Building the Kantorovich potential of four electrons on 10 sites of a body-centred cubic lattice

A finite lattice model has four electrons, at most one per site. With coordinates in units of 1/√3, the sites are A (3,0,0), B (3,2,0), C (2,1,1), D (4,1,1), E (6,3,1), F (5,0,2), G (1,2,2), H (5,2,2), J (0,1,3), K (4,1,3). The Coulomb pair energy 100/r is rounded to w = 100, 87, 61, 52, 50, 43, 40, 39, 33, 26 at squared distances r² = 1, 4/3, 8/3, 11/3, 4, 16/3, 19/3, 20/3, 9, 44/3. The mean occupations are ρ = A 0.6, B 0.4, C 0.8, D 0.4, E 0.2, F 0.2, G 0.4, H 0.2, J 0.4, K 0.4. A plan is a mixture of configurations (lists of occupied sites) with these means, and V is the least mean repulsion of any plan. No quantum state with these occupations has less.

The pair energies are
   B   C   D  E   F   G   H   J   K
A 87 100 100 40  61  50  50  40  52
B    100 100 52  50  61  61  40  52
C         87 39  52 100  52  61  61
D            61 100  52 100  39  87
E                52  33 100  26  50
F                    39  87  33 100
G                        43 100  52
H                            33 100
J                                43

Given any potential u on the sites, call a configuration's repulsion minus its sum of u its net energy. If c is the lowest of the 210 net energies, averaging gives V ≥ c + Σ u_i ρ_i. Start from the Hartree potential Σ_{j≠i} w_ij ρ_j, rounded: u = A 242, B 266, C 252, D 293, E 174, F 235, G 239, H 244, J 180, K 224. The lowest is BFGH, with c = 341 − 266 − 235 − 239 − 244 = −643, so V ≥ −643 + 958.2 = 315.2.

If every lowest configuration has at most k electrons in a set S, but ρ(S) > k, raising u on S by δ gains δ(ρ(S) − k), until a fuller configuration ties. Each step scans many sets for an S with a large gain. It lists the configurations that are lowest, then one that ties with them soonest and its present net energy.
1. S = C has ρ = 0.8 but gets none from BFGH. BCFJ has 1 there, at 336 − 266 − 252 − 235 − 180 = −597, so δ = 46. Now u = (242, 266, 298, 293, 174, 235, 239, 244, 180, 224), c = −643, V ≥ 352.
2. S = ACK has ρ = 1.8 but gets at most 1 from BCFJ, BFGH, CDHJ, CFGH. ACGH has 2 there, at 395 − 242 − 298 − 239 − 244 = −628, so δ = 15. Now u = (257, 266, 313, 293, 174, 235, 239, 244, 180, 239), c = −658, V ≥ 364.
3. S = ABCDK has ρ = 2.6 but gets at most 2 from ACGH, ACHJ, BCFJ, CDHJ, CFGH. ABGK has 3 there, at 354 − 257 − 266 − 239 − 239 = −647, so δ = 11. Now u = (268, 277, 324, 304, 174, 235, 239, 244, 180, 250), c = −680, V ≥ 370.6.
4. S = ADEF has ρ = 1.4 but gets 1 from ABGK, ACGH, ACHJ, BCFJ, CDHJ, CDJK. ACEK has 2 there, at 342 − 268 − 324 − 174 − 250 = −674, so δ = 6. Now u = (274, 277, 324, 310, 180, 241, 239, 244, 180, 250), c = −686, V ≥ 373.
5. S = ABCD has ρ = 2.2 but gets 2 from ABGK, ACEK, ACGH, ACHJ, BCFJ, CDHJ, CDJK. BCDK has 3 there, at 487 − 277 − 324 − 310 − 250 = −674, so δ = 12. Now u = (286, 289, 336, 322, 180, 241, 239, 244, 180, 250), c = −710, V ≥ 375.4.
6. S = ABCDEGJ has ρ = 3.2 but gets 3 from ABGK, ACEK, ACGH, ACHJ, BCDK, BCFJ, CDHJ, CDJK. CDEG has 4 there, at 372 − 336 − 322 − 180 − 239 = −705, so δ = 5. Now u = (291, 294, 341, 327, 185, 241, 244, 244, 185, 250), c = −725, V ≥ 376.4.
7. S = ADF has ρ = 1.2 but gets 1 from ABGK, ACEK, ACGH, ACHJ, BCDK, BCFJ, CDEG, CDEJ, CDHJ, CDJK. CDFG has 2 there, at 430 − 341 − 327 − 241 − 244 = −723, so δ = 2. Now u = (293, 294, 341, 329, 185, 243, 244, 244, 185, 250), c = −727, V ≥ 376.8.

No set is short now, yet the lowest configurations still can't be mixed into ρ. Maximizing over all potentials at once, a linear program, gives u = (294, 294, 342, 329, 180, 238, 244, 238, 185, 245), c = −723 and V ≥ 377. Its lowest configurations do yield a plan, which attains that bound:
probability | configuration | repulsion | sum of u
0.2 | ABGK | 87 + 50 + 52 + 61 + 52 + 52 = 354 | 1077
0.2 | ACDK | 100 + 100 + 52 + 87 + 61 + 87 = 487 | 1210
0.2 | ACHJ | 100 + 50 + 40 + 52 + 61 + 33 = 336 | 1059
0.2 | BCFJ | 100 + 50 + 40 + 52 + 61 + 33 = 336 | 1059
0.2 | CDEG | 87 + 39 + 100 + 61 + 52 + 33 = 372 | 1095
Hence V = 0.2·354 + 0.2·487 + 0.2·336 + 0.2·336 + 0.2·372 = 377, which is 102.04 below the mean field, Σ_{i<j} w_ij ρ_i ρ_j = 479.04. Relative to that 102.04, the gap was 61% initially, 13% after step 2, 3.9% after step 4, 0.59% after step 6 and 0.20% after step 7.

Other starting points would have given:
trial potential | u, rounded | lowest | V ≥ | gap
zero | 0, 0, 0, 0, 0, 0, 0, 0, 0, 0 | AEJK | 251 | 123%
the Fermi–Amaldi potential, 3/4 of Σ_{j≠i} w_ij ρ_j | 181, 200, 189, 220, 131, 176, 179, 183, 135, 168 | BEFG | 319.6 | 56%
the potential of ρ less the one unit of charge nearest the site (its own first) | 202, 206, 232, 233, 120, 155, 179, 164, 128, 166 | CDEJ | 359.4 | 17%